Is there a complete gap above band 2 of a body-centred tetragonal lattice with space group I4₁/a?

An atom in the infinite continuum has H = −∇² + V with

V = −2.5 (cos x cos z + sin y sin z) − 2.5 [sin(2x + y) sin z − cos(x − 2y) cos z].

The coordinates are the phases bᵢ·r of the conventional cell's reciprocal basis, so ∇² = ∂x² + ∂y² + 1.5∂z², with energies in units of ħ²b₁²/2m. Reciprocal vectors G = (h, j, l) have integer entries with h + j + l even, and |G|² = h² + j² + 1.5l². Bound Δ = min E₃(k) − max E₂(k), over the whole Brillouin zone of the primitive cell.

Bounds are rounded outwards (lower ones down, upper ones up), and squared distances are rounded up. Percentages and bounds on Δ come from the printed numbers, unless marked “before rounding” or “by slope”.

Term by term V ≥ −(2.5×2 + 2.5×2) = −10, and subdividing the cell proves V ≥ v = −7.08. Treated as separate oscillators (uncertified), the wells give Δ ≈ 4.6.

well at (in units of π) | per primitive cell | V | curvatures κ | quanta √(2κ) | lowest level
(0, 1/2, 1/4) | 2 | −7.07 | 10.6, 10.6, 10.6 | 4.60, 4.60, 4.60 | −0.17

Symmetry and time reversal leave 1/8 of the zone, a polyhedron with corners Γ = (0, 0, 0), (1/2, 1/2, 0), (1/2, −1/2, 0), (1/2, 1/2, 1/2), (1/2, −1/2, 1/2), (1, 0, 0), (1, 0, 1/6) and (0, 0, 5/6), where |k|² ≤ 25/24. Plane waves up to a cutoff give upper bounds. On the rest H(k) ≥ d(G) = (|G| − |k|max)² − 7.08. If every d exceeds 0.9, subtracting Σ V|G⟩⟨G|V/(d − 0.9) over them (Schur) gives a lower matrix, whose levels below 0.9 are lower bounds at every k. Where a coarse search puts the edges, the two matrices give:

G² up to | waves | least d | E₂ at Γ | E₃ at (1, 0, 0)
6.5 | 35 | (√8 − 1.02)² − 7.08 ≈ −3.8 | ≤ −0.84, no lower bound | ≤ 0.44, no lower bound
10.5 | 71 | (√14 − 1.02)² − 7.08 ≈ 0.3 | ≤ −1.07, no lower bound | ≤ 0.33, no lower bound
18.5 | 159 | (√20 − 1.02)² − 7.08 ≈ 4.8 | [−1.180, −1.158] | [0.205, 0.231]
28 | 273 | (√30.5 − 1.02)² − 7.08 ≈ 13.2 | [−1.1659, −1.1637] | [0.2230, 0.2251]

With 273 waves, the symmetry points and corners show that Δ ≤ 0.23 + 1.17 = 1.4:

k | levels for V = 0 | lower bands, roughly | E₂ | E₃
Γ | 0, 2 (×4) | −1.7 | [−1.17, −1.16] | [0.79, 0.81]
(1/2, 1/2, 0) | 1/2 (×2), 2 (×4) | −1.4 | [−1.44, −1.43] | [0.64, 0.65]
(1/2, 0, 1/2) | 5/8 (×2), 13/8 (×4) | −1.5 | [−1.31, −1.30] | [0.47, 0.48]
(1/2, 1/2, 1/2) | 7/8 (×4) | −1.4 | [−1.43, −1.42] | [0.51, 0.52]
(1, 0, 0) | 1 (×4) | −1.4 | [−1.40, −1.39] | [0.22, 0.23]
(1, 0, 1/6) | 25/24 (×5) | −1.4 | [−1.35, −1.34] | [0.25, 0.26]

In between, use that H(k) − |k|² is affine in k. Cut the domain into six cells and freeze the two lowest states of each centre. Their top Ritz value is at least E₂ and convex in k, so the corners prove E₂ ≤ −0.71:

corners | top Ritz value there
Γ, (1/2, −1/2, 0), (1/2, −1/2, 1/2), (1, 0, 1/6) | −0.72, −1.30, −1.15, −1.01
Γ, (1/2, −1/2, 0), (1, 0, 0), (1, 0, 1/6) | −0.71, −1.22, −1.18, −1.14
Γ, (1/2, 1/2, 0), (1/2, 1/2, 1/2), (1, 0, 1/6) | −0.72, −1.30, −1.15, −1.01
Γ, (1/2, 1/2, 0), (1, 0, 0), (1, 0, 1/6) | −0.71, −1.22, −1.18, −1.14
Γ, (1/2, 1/2, 1/2), (1/2, −1/2, 1/2), (0, 0, 5/6) | −0.71, −0.99, −0.99, −1.01
Γ, (1/2, 1/2, 1/2), (1/2, −1/2, 1/2), (1, 0, 1/6) | −0.72, −0.98, −0.98, −1.02

For E₃, cut the domain afresh, and in each cell add to the lower matrix a large multiple of the projector on the centre's two lowest states. That has rank two, so the least eigenvalue μ is still at most E₃. For any point c, μ − |k − c|² is concave in k, so its least value at the corners bounds the whole cell. With rounded entries this gives E₃ ≥ −0.11:

corners | μ there | c | squared distance to c | least difference
Γ, (1/2, −1/2, 0), (1/2, −1/2, 1/2), (1, 0, 1/6) | 0.45, 0.58, 0.36, 0.01 | (0.7, −0.04, 0.15) | 0.53, 0.29, 0.44, 0.10 | −0.09
Γ, (1/2, −1/2, 0), (1, 0, 0), (1, 0, 1/6) | 0.43, 0.55, 0.05, 0.07 | (0.69, 0, 0.04) | 0.48, 0.29, 0.10, 0.13 | −0.06
Γ, (1/2, 1/2, 0), (1/2, 1/2, 1/2), (1, 0, 1/6) | 0.45, 0.60, 0.36, −0.02 | (0.72, 0.03, 0.14) | 0.55, 0.30, 0.47, 0.09 | −0.11
Γ, (1/2, 1/2, 0), (1, 0, 0), (1, 0, 1/6) | 0.43, 0.58, 0.04, 0.06 | (0.7, 0, 0.04) | 0.50, 0.30, 0.10, 0.12 | −0.07
Γ, (1/2, 1/2, 1/2), (1/2, −1/2, 1/2), (0, 0, 5/6) | 0.68, 0.35, 0.35, 0.17 | (0.27, 0, 0.62) | 0.65, 0.33, 0.33, 0.15 | 0.02
Γ, (1/2, 1/2, 1/2), (1/2, −1/2, 1/2), (1, 0, 1/6) | 0.52, 0.33, 0.28, 0.01 | (0.71, −0.03, 0.25) | 0.60, 0.42, 0.36, 0.10 | −0.09

Conversely, E₂ ≥ −1.1659 at Γ and E₃ ≤ 0.2251 at (1, 0, 0), so Δ ≤ 1.3910. The slack is the distance to that, as a share of its size. Now bisect the worst cell repeatedly, each half keeping its parent's bound if that is better. Here the corner values and distances aren't rounded. For comparison, the last column uses only that √(E + 7.08) has slope at most 1 in k, with at least as many cells.

cells | max E₂ ≤ | min E₃ ≥ | Δ ≥ | slack | time | Δ ≥, by slope
6 + 6 | −0.71 | −0.10 | 0.61 | 56% | 0.2 s | −4.86
8 + 8 | −0.71 | −0.08 | 0.63 | 55% | 0.4 s | −4.63
40 + 40 | −1.03 | 0.15 | 1.18 | 15% | 2.4 s | −2.28
200 + 200 | −1.1613 | 0.2229 | 1.3842 | 0.49% | 14 s | −0.72

So 1.3842 ≤ Δ ≤ 1.3910, and the gap is complete. Before rounding, the cutoff's uncertainty in the two levels behind the upper bound makes up 61% of this interval. The cells that could still hold the edges are too spread out to locate them. The oscillator estimate is about 3.3 times the gap.

The same proof at other depths gives:

V scaled by | max E₂ | min E₃ | Δ
0.25 | [1.48, 1.49] | [0.87, 0.92] | [−0.62, −0.56]
0.5 | [0.68, 0.69] | [0.79, 0.80] | [0.10, 0.12]
0.75 | [−0.21, −0.20] | [0.55, 0.56] | [0.75, 0.77]
1 | [−1.1659, −1.1613] | [0.2229, 0.2251] | [1.3842, 1.3910]

The gap opens between 0.25 and 0.5 times this depth.